Lowest level of a hexomino with free and hard walls

· · · A
B C D E
F · · ·

In the union of these 6 unit squares, a particle has the energy ∫|∇ψ|² + ∮αψ², so that ∂ψ/∂n + αψ = 0 on the boundary. Here α = ∞ (hard, ψ = 0) along the top of A; and α = 0 (free, or Neumann) on every other wall. Bound the lowest eigenvalue λ, in the continuum. How does λ respond to a change of one wall?

Bounds are rounded outwards (lower ones down, upper ones up). Gaps come from the printed bounds.

Along a straight run of squares, the energy per unit probability is at least the lowest level of an interval with the same length and end coefficients.

direction | runs | length | α at the ends | level ≥
along x | A, F | 1 | 0, 0 | 0
along x | BCDE | 4 | 0, 0 | 0
along y | AE | 2 | 0, ∞ | 0.6168
along y | BF | 2 | 0, 0 | 0
along y | C, D | 1 | 0, 0 | 0

No square's two runs are cheaper than B's, so slicing gives only λ ≥ 0.

From above, try a piecewise bilinear ψ with these corner values:

 ·  ·  ·  0  0
17 16 13  7  5
18 17 13  9  7
18 18  ·  ·  ·

Summed over A to F, ∫|∇ψ|² = (226 + 12 + 76 + 160 + 48 + 4)/6 = 263/3 and ∫ψ² = (436 + 10410 + 7870 + 4048 + 1788 + 11344)/36 = 8974/9. So λ ≤ 789/8974 ≤ 0.08793.

Hersch's method gives each shared edge its own number p, and adds p∫ψ² over that edge to the energy on one side and −p∫ψ² on the other, which changes nothing in total. Each square then separates into intervals with these Robin coefficients at their ends (α at walls), and λ is at least the lowest square's level. The table gives each interval's two coefficients and its ground state, with rounded constants and coordinates measured within the square, and adds up the exact levels, each rounded down.

square | x ends: ground state | y ends: ground state | level ≥
A | (0, 0): 1 | (−0.974, ∞): sin(0.279(1−y)) | 0.0775
B | (0, 0.167): cos(0.398x) | (−0.079, 0): cosh(0.285(1−y)) | 0.1581 − 0.0812 = 0.0769
C | (−0.167, 0.296): cos(0.276x + 0.54) | (0, 0): 1 | 0.0762
D | (−0.296, 0.538): sin(0.277(1−x) + 0.47) | (0, 0): 1 | 0.0765
E | (−0.538, 0): cosh(0.806(1−x)) | (0, 0.974): cos(0.852y) | −0.6498 + 0.7260 = 0.0762
F | (0, 0): 1 | (0, 0.079): cos(0.277y) | 0.0769

Hence λ ≥ 0.0762, set by C and E. Subdividing tightens this. Each row below uses the optimal p on its grid for the lower bound, and Rayleigh–Ritz with piecewise biquadratic functions for the upper one. Graded parts grow as 1:3:5:… from both ends.

parts per side | numbers p | functions | lower | upper | gap/upper | time
1 | 5 | 36 | 0.0767 | 0.0810 | 5.3% | 8 ms
2 equal | 34 | 120 | 0.0784 | 0.0805 | 2.6% | 20 ms
4 graded | 164 | 432 | 0.07959 | 0.08013 | 0.67% | 30 ms
8 graded | 712 | 1632 | 0.07992 | 0.08008 | 0.20% | 70 ms
16 graded | 2960 | 6336 | 0.080024 | 0.080062 | 0.047% | 0.3 s

With a single wall changed, the same two methods give these enclosures of λ, for six of the eight walls.

wall | α | lower | upper
left of A | 0 → ∞ | 0.1123 | 0.1153
right of F | 0 → ∞ | 0.429 | 0.442
left of BF | 0 → ∞ | 0.4563 | 0.4566
bottom of F | 0 → ∞ | 0.3160 | 0.3164
right of AE | 0 → ∞ | 0.1154 | 0.1155
top of BCD | 0 → ∞ | 0.7852 | 0.7859